A Robin wall in a linear-plus-cubic potential

(a) A particle on x > 0, with ψ′(0) = −2ψ(0), has H = −d²/dx² + V with V = 4x³ + x (ħ²/2m = 1). Enclose its lowest energy E₀.
(b) As in (a), with V = 4x³ + 4x.
(c) As in (a), with V = 4x³ + 9x.

Bounds are rounded outwards (lower ones down, upper ones up). Gaps and percentages come from the rounded numbers as printed.

(a) The energy is ∫(ψ′² + Vψ²) − 2ψ(0)². Completing the square with any W gives ∫((ψ′ + Wψ)² + Uψ²), with U = V + W′ − W², plus a boundary term. The boundary term is (W(0) − 2)ψ(0)², so W(0) = 2 gives E₀ ≥ inf U.

For W = 2, U = 4x³ + x − 4, and
  U + 4 = 4x³ + x ≥ 0
so E₀ ≥ −4.

With W = 2 + ax, inf U is largest near a = 0.401. For W = 2 + x/2, U = 4x³ + x + 1/2 − (x²/4 + 2x + 4), and
  U + 149/40 = 4x³ − x²/4 − x + 9/40 = (x − 3/10)²(4x + 61/30) + (7/60)(x − 3/5)² ≥ 0
so E₀ ≥ −149/40 = −3.725.

Upper bound. In this form of the energy a trial state needs no condition at 0. Take ψ = (1 + 7x/4)φ with φ = e^(−7x/2), so that ψ′/φ = −49x/8 − 7/4. Averaging over the normalized φ², ⟨xⁿ⁺¹⟩/⟨xⁿ⟩ = (n + 1)/7, so ⟨x⟩ = 1/7, ⟨x²⟩ = 2/49, ⟨x³⟩ = 6/343, ⟨x⁴⟩ = 24/2401 and ⟨x⁵⟩ = 120/16807. Then
  norm = ⟨49x²/16 + 7x/2 + 1⟩ = 1/8 + 1/2 + 1 = 13/8
  kinetic = ⟨2401x²/64 + 343x/16 + 49/16⟩ = 49/32 + 49/16 + 49/16 = 245/32
  potential = ⟨49x⁵/4 + 14x⁴ + 113x³/16 + 7x²/2 + x⟩ = 30/343 + 48/343 + 339/2744 + 1/7 + 1/7 = 1747/2744
Also ψ(0)²/∫φ² = 7, so E₀ ≤ (245/32 + 1747/2744 − 14)/(13/8) < −3.512.

So −3.725 ≤ E₀ ≤ −3.512, a gap of 46% of the height above the sum of min V and the bare contact level (0.466). Numerically (uncertified) E₀ ≈ −3.5343. On the same scale the lower bounds −4.000 and −3.725 miss it by 100% and 41%, and the upper by 4.8%.

(b) The boundary term is (W(0) − 2)ψ(0)², so W(0) = 2 gives E₀ ≥ inf U.

For W = 2, U = 4x³ + 4x − 4, and
  U + 4 = 4x³ + 4x ≥ 0
so E₀ ≥ −4.

With W = 2 + ax, inf U is largest near a = 1.03. For W = 2 + x, U = 4x³ + 4x + 1 − (x² + 4x + 4), and
  U + 325/108 = 4x³ − x² + 1/108 = (x − 1/6)²(4x + 1/3) ≥ 0
so E₀ ≥ −325/108 > −3.010.

Upper bound. Take ψ = (1 + 3x/2)φ with φ = e^(−7x/2), so that ψ′/φ = −21x/4 − 2. Averaging over the normalized φ², ⟨xⁿ⁺¹⟩/⟨xⁿ⟩ = (n + 1)/7, so ⟨x⟩ = 1/7, ⟨x²⟩ = 2/49, ⟨x³⟩ = 6/343, ⟨x⁴⟩ = 24/2401 and ⟨x⁵⟩ = 120/16807. Then
  norm = ⟨9x²/4 + 3x + 1⟩ = 9/98 + 3/7 + 1 = 149/98
  kinetic = ⟨441x²/16 + 21x + 4⟩ = 9/8 + 3 + 4 = 65/8
  potential = ⟨9x⁵ + 12x⁴ + 13x³ + 12x² + 4x⟩ = 1080/16807 + 288/2401 + 78/343 + 24/49 + 4/7 = 24754/16807
Also ψ(0)²/∫φ² = 7, so E₀ ≤ (65/8 + 24754/16807 − 14)/(149/98) < −2.895.

So −3.010 ≤ E₀ ≤ −2.895, a gap of 11% of the height above the sum of min V and the bare contact level (1.09). Numerically (uncertified) E₀ ≈ −2.9132. On the same scale the lower bounds −4.000 and −3.010 miss it by 100% and 8.9%, and the upper by 1.7%.

(c) The boundary term is (W(0) − 2)ψ(0)², so W(0) = 2 gives E₀ ≥ inf U.

For W = 2, U = 4x³ + 9x − 4, and
  U + 4 = 4x³ + 9x ≥ 0
so E₀ ≥ −4.

With W = 2 + ax, inf U is largest near a = 2.00. For W = 2 + 2x, U = 4x³ + 9x + 2 − (4x² + 8x + 4), and
  U + 2 = 4x³ − 4x² + x = 4x(x − 1/2)² ≥ 0
so E₀ ≥ −2.

Upper bound. Take ψ = (1 + 9x/4)φ with φ = e^(−4x), so that ψ′/φ = −9x − 7/4. Averaging over the normalized φ², ⟨xⁿ⁺¹⟩/⟨xⁿ⟩ = (n + 1)/8, so ⟨x⟩ = 1/8, ⟨x²⟩ = 1/32, ⟨x³⟩ = 3/256, ⟨x⁴⟩ = 3/512 and ⟨x⁵⟩ = 15/4096. Then
  norm = ⟨81x²/16 + 9x/2 + 1⟩ = 81/512 + 9/16 + 1 = 881/512
  kinetic = ⟨81x² + 63x/2 + 49/16⟩ = 81/32 + 63/16 + 49/16 = 305/32
  potential = ⟨81x⁵/4 + 18x⁴ + 793x³/16 + 81x²/2 + 9x⟩ = 1215/16384 + 27/256 + 2379/4096 + 81/64 + 9/8 = 51627/16384
Also ψ(0)²/∫φ² = 8, so E₀ ≤ (305/32 + 51627/16384 − 16)/(881/512) < −1.928.

Take ψ = (1 + 3x + 4x²)φ with φ = e^(−5x), so that ψ′/φ = −20x² − 7x − 2. Averaging over the normalized φ², ⟨xⁿ⁺¹⟩/⟨xⁿ⟩ = (n + 1)/10, so ⟨x⟩ = 1/10, ⟨x²⟩ = 1/50, ⟨x³⟩ = 3/500, ⟨x⁴⟩ = 3/1250, ⟨x⁵⟩ = 3/2500, ⟨x⁶⟩ = 9/12500 and ⟨x⁷⟩ = 63/125000. Then
  norm = ⟨16x⁴ + 24x³ + 17x² + 6x + 1⟩ = 24/625 + 18/125 + 17/50 + 3/5 + 1 = 2653/1250
  kinetic = ⟨400x⁴ + 280x³ + 129x² + 28x + 4⟩ = 24/25 + 42/25 + 129/50 + 14/5 + 4 = 601/50
  potential = ⟨64x⁷ + 96x⁶ + 212x⁵ + 240x⁴ + 157x³ + 54x² + 9x⟩ = 504/15625 + 216/3125 + 159/625 + 72/125 + 471/500 + 27/25 + 9/10 = 240861/62500
Also ψ(0)²/∫φ² = 10, so E₀ ≤ (601/50 + 240861/62500 − 20)/(2653/1250) < −1.944.

So −2.000 ≤ E₀ ≤ −1.944, a gap of 2.7% of the height above the sum of min V and the bare contact level (2.05). Numerically (uncertified) E₀ ≈ −1.9476. On the same scale the lower bounds −4.000 and −2.000 miss it by 100% and 2.6%, and the upper bounds −1.928 and −1.944 by 0.96% and 0.18%.